The three lowest ¹P° levels of O⁶⁺, with all forces screened at κ = 0.1

Two electrons move in continuous space around a fixed nucleus of charge 8. In atomic units,
H = p₁²/2 + p₂²/2 − 8exp(−0.1r₁)/r₁ − 8exp(−0.1r₂)/r₂ + exp(−0.1r₁₂)/r₁₂.
The ¹P° sector has L = 1, odd parity and symmetry in the positions of 1 and 2. Its continuum starts at E∞, the screened 1s energy of O⁷⁺. Enclose its lowest levels E₁ ≤ E₂ ≤ E₃, relative to the binding energies Bₖ = E∞ − Eₖ, taking the bound on E₄ from a homotopy.

Bounds and the final ranges are rounded outwards (lower ends down, upper ends up), but Ritz values along the path to the nearest. Gaps, shortfalls and margins come from the printed numbers, unless stated otherwise.

The start. Dropping exp(−0.1r₁₂)/r₁₂ leaves H(0), two electrons in −8exp(−0.1r)/r. Counting nodes in interval arithmetic gives −31.20743855 ≤ E∞ ≤ −31.20743854. Every other orbital lies above −7.3, and twice that exceeds E∞, so below E∞ one electron stays in 1s. Screening raises a level by between 0 and 0.8:
orbital | Coulomb | screened ≥ | Coulomb + 0.8
2p | −8.00000 | −7.22442 | −7.20000
3p | −3.55556 | −2.81474 | −2.75556
4p | −2.00000 | −1.30454 | −1.20000
5p | −1.28000 | −0.63822 | −0.48000
6p | −0.88889 | −0.30685 | −0.08889
7p | −0.65306 | −0.13481 | 0.14694
Adding E∞, the lowest ¹P° levels of H(0) are at least −38.4319 (1s2p), −34.0222 (1s3p), −32.5120 (1s4p), −31.8457 (1s5p), −31.5143 (1s6p) and −31.3423 (1s7p).

The homotopy. H(t) = H(0) + t exp(−0.1r₁₂)/r₁₂ increases with t, so a lower bound on a level holds for all later t. Each step picks a t at which level j is still under the known bound ρ on level j + 1, and bounds level j by Temple's inequality, Eⱼ ≥ ⟨H⟩ − σ²/(ρ − ⟨H⟩), for a function of 138 terms with variance σ². It starts from H(0)'s level 6, and rounds each bound down:
t | known | ⟨H(t)⟩ | σ² | new
1 | E₆ ≥ −31.3423 | −31.40002 | 2.12e-5 | E₅ ≥ −31.4004
1 | E₅ ≥ −31.4004 | −31.62504 | 0.00356 | E₄ ≥ −31.6409
So the index falls from 6 to 4, and that level's Ritz value at t = 1 is −31.6407.

The lowest Ritz values along the path, in the homotopy's space of 138 terms:
t | E₁ | E₂ | E₃ | E₄ | E₅
0 | −38.4318 | −34.0221 | −32.5119 | −31.8456 | −31.5143
0.25 | −37.9469 | −33.8242 | −32.4121 | −31.7906 | −31.4831
0.5 | −37.4813 | −33.6338 | −32.3163 | −31.7380 | −31.4537
0.75 | −37.0346 | −33.4510 | −32.2247 | −31.6881 | −31.4260
1 | −36.6066 | −33.2758 | −32.1371 | −31.6407 | −31.4000

Temple and Lehmann. Take the bound on E₄ as ρ = −31.6409. No level lies between E₃ and ρ, so (H − E₃)(H + 31.6409) ≥ 0. Any ψ with ⟨H⟩ < −31.6409 and variance σ² then gives E₃ ≥ ⟨H⟩ − σ²/(−31.6409 − ⟨H⟩). Temple's bound uses the third Rayleigh–Ritz function, and Lehmann's the function that maximizes the right-hand side, among
ψ = [w₂P(Ω) + w₁P(Ω − 2)] exp(−8r₁ − 1.3r₂) + w₂P(Ω − 2) exp(−12r₁ − 12r₂) + (1 ↔ 2),
where wⱼ = xⱼ + iyⱼ, and each P(n) is any polynomial of degree n in r₁, r₂, r₁₂ (absent for n < 0). The table gives the Ritz upper bound, that function's variance, the two lower bounds, and the gap from Lehmann to Ritz.
Ω | terms | Ritz | σ² | Temple | Lehmann | gap/B₃ | seconds
1 | 4 | −1.19 | 357 | – | – | – | 0.05
2 | 12 | −32.005 | 0.3549 | −32.98 | −32.22 | 0.23 | 0.2
3 | 28 | −32.104 | 0.483 | −33.2 | −32.156 | 0.056 | 0.4
4 | 55 | −32.1330 | 0.157 | −32.46 | −32.1396 | 0.0071 | 0.9
5 | 96 | −32.1368 | 0.0214 | −32.180 | −32.1383 | 0.0016 | 2
6 | 154 | −32.13712 | 0.00235 | −32.1419 | −32.13745 | 3.5e-4 | 4
Up to Ω = 1 the Ritz value exceeds −31.6409, so no lower bound is given. Interval arithmetic certifies −32.13745 ≤ E₃ ≤ −32.13712, and the upper bound gives the scale B₃ ≈ 0.9297.

A certificate of 10 terms:
ψ = (1 − 2.614r₂ + 1.875r₂² − 0.3772r₂³) w₂ exp(−8r₁ − 1.3r₂) + (−0.009359r₂ + 0.009481r₁₂) w₁ exp(−8r₁ − 1.3r₂) + (−0.07494 − 2.685r₂ − 1.567r₁ + 1.383r₁₂) w₂ exp(−12r₁ − 12r₂) + (1 ↔ 2)
has ⟨H⟩ ≈ −31.7961 and σ² ≈ 0.0559. Subtracting 0.0559/0.1552 gives E₃ ≥ −32.157, which is 0.021 B₃ short of the upper bound. Refitting without each term in turn, with unrounded coefficients, multiplies the shortfall by 1.4, 1.7, 2.3, 3.3, 1.0, 1.0, 1.0, 1.2, 1.1, 1.1.

Where the slack in E₃ is. By quadrature, each range of the larger distance holds these shares of the Ritz function's probability and variance:
max(r₁, r₂) | probability at Ω = 5 | σ² at Ω = 2 | σ² at Ω = 5
below 0.06 | < 0.1% | 4.4% | 26.3%
0.06 to 0.5 | 2.7% | 77.2% | 54.8%
0.5 to 3 | 26.6% | 14.8% | 14.7%
3 to 8 | 70.7% | 3.5% | 3.7%
above 8 | < 0.1% | 0.1% | 0.5%

Level 2. The lower bound on E₃, rounded down, now serves as ρ = −32.14, with
ψ = [w₂P(Ω) + w₁P(Ω − 2)] exp(−8r₁ − 3r₂) + w₂P(Ω − 2) exp(−12r₁ − 12r₂) + (1 ↔ 2).
Ω | terms | Ritz | σ² | Temple | Lehmann | gap/B₂ | seconds
1 | 4 | −32.788 | 4.07 | −39.1 | −36.8 | 1.9 | 0.05
2 | 12 | −33.241 | 0.778 | −33.95 | −33.45 | 0.10 | 0.2
3 | 28 | −33.273 | 0.125 | −33.39 | −33.299 | 0.013 | 0.4
4 | 55 | −33.27567 | 0.00981 | −33.2844 | −33.2788 | 0.0015 | 0.7
5 | 96 | −33.275769 | 0.00102 | −33.27667 | −33.27613 | 1.7e-4 | 2
6 | 154 | −33.2757738 | 7.35e-5 | −33.275839 | −33.275807 | 1.6e-5 | 5
At Ω = 2, by the unrounded values, Lehmann gives up about 0.014 in ⟨H⟩ to cut σ² from 0.778 to 0.234. So −33.275807 ≤ E₂ ≤ −33.2757738, and the upper bound gives the scale B₂ ≈ 2.068.

A certificate of 9 terms:
ψ = (1 − 0.84r₂ + 0.27r₁₂ − 0.11r₁r₂ + 0.11r₁r₁₂ − 0.24r₁₂² − 0.46r₂³ − 0.26r₂²r₁₂ + 0.22r₂r₁₂²) w₂ exp(−8r₁ − 3r₂) + (1 ↔ 2)
has ⟨H⟩ ≈ −33.2695 and σ² ≈ 0.0657. Subtracting 0.0657/1.1295 gives E₂ ≥ −33.328, which is 0.025 B₂ short of the upper bound. Refitted without each term in turn, the shortfall grows by factors of 20, 5.9, 3.3, 1.1, 1.1, 2.6, 3.3, 1.2, 1.4.

Uncertified moments of three trial functions for E₂, where a cusp is the mean logarithmic slope of ψ at contact:
function | Ritz, Ω = 2 | Lehmann, Ω = 2 | Ritz, Ω = 6
⟨r₁⟩ = ⟨r₂⟩ | 0.9229 | 0.8932 | 0.9997
⟨r₁₂⟩ | 1.669 | 1.610 | 1.822
⟨1/r₁₂⟩ | 0.8407 | 0.8963 | 0.7773
cusp in r₁ (Kato's value: −8) | −8.033 | −8.007 | −8.000

Level 1. The lower bound on E₂, rounded down, now serves as ρ = −33.28, with
ψ = [w₂P(Ω) + w₁P(Ω − 2)] exp(−8r₁ − 5.9r₂) + w₂P(Ω − 2) exp(−12r₁ − 12r₂) + (1 ↔ 2).
Ω | terms | Ritz | σ² | Temple | Lehmann | gap/B₁ | seconds
0 | 1 | −33.632 | 67.7 | −226 | −226 | 36 | 0.03
1 | 4 | −36.146 | 12.9 | −40.7 | −38.0 | 0.34 | 0.06
2 | 12 | −36.553 | 3.57 | −37.7 | −36.68 | 0.024 | 0.2
3 | 28 | −36.6022 | 0.488 | −36.75 | −36.6116 | 0.0017 | 0.5
4 | 55 | −36.60635 | 0.0438 | −36.620 | −36.60700 | 1.2e-4 | 0.9
5 | 96 | −36.606628 | 0.00307 | −36.60756 | −36.606677 | 9.1e-6 | 3
6 | 154 | −36.6066430 | 1.80e-4 | −36.606698 | −36.6066472 | 7.8e-7 | 5
At Ω = 2, by the unrounded values, Lehmann gives up about 0.070 in ⟨H⟩ to cut σ² from 3.57 to 0.619. So −36.6066472 ≤ E₁ ≤ −36.6066430, and the upper bound gives the scale B₁ ≈ 5.399.

A certificate of 8 terms:
ψ = (r₂ − 0.34r₁r₂ + 0.32r₁r₁₂ + 1.1r₂³) w₂ exp(−8r₁ − 5.9r₂) + (0.17 − 0.23r₂) w₁ exp(−8r₁ − 5.9r₂) + (0.037 + 0.19r₁₂) w₂ exp(−12r₁ − 12r₂) + (1 ↔ 2)
has ⟨H⟩ ≈ −36.5676 and σ² ≈ 0.325. Subtracting 0.325/3.2876 gives E₁ ≥ −36.667, which is 0.011 B₁ short of the upper bound. Refitted without each term in turn, the shortfall grows by factors of 50, 3.6, 3.6, 12, 16, 5.3, 1.3, 1.7.

What mattered for E₁. With the space at Ω = 5 restricted in one way at a time, the unrounded bounds lie this far from the unrounded Ritz value at Ω = 6, in units of B₁:
restriction | terms | Ritz above | Lehmann below
full space | 96 | 2.7e-6 | 6.2e-6
without exp(−12r₁ − 12r₂) | 76 | 1.2e-5 | 3.1e-5
no r₁₂ in P | 41 | 0.0013 | 0.034
even powers of r₁₂ in P | 60 | 1.6e-4 | 0.019
P linear in r₁₂ | 68 | 4.1e-5 | 0.0031
P quadratic in r₁₂ | 84 | 4.2e-6 | 2.1e-4
only the factor w₂ | 76 | 6.3e-6 | 1.1e-5

What the starting level buys:
start at t = 0 | steps in t | E₄ ≥ | margin over E₃'s upper bound, in B₃
E₄ ≥ −31.8457 | none | −31.8457 | 0.31
E₅ ≥ −31.5143 | 1 | −31.6411 | 0.53
E₆ ≥ −31.3423 | 1, 1 | −31.6409 | 0.53

What follows. One unit of energy is about 27.211 eV, and the approximate values come from the lower ends. The last 2 columns show how far each lower bound falls short of the best upper one, divided by that level's scale.
k | Bₖ | ≈ Bₖ in eV | H(0) | Lehmann
1 | 5.3992044 to 5.3992087 | 147 | 0.34 | 7.8e-7
2 | 2.0683352 to 2.0683685 | 56.3 | 0.36 | 1.6e-5
3 | 0.92968 to 0.93002 | 25.3 | 0.40 | 3.5e-4
The fourth ¹P° level is bound by at most 0.44.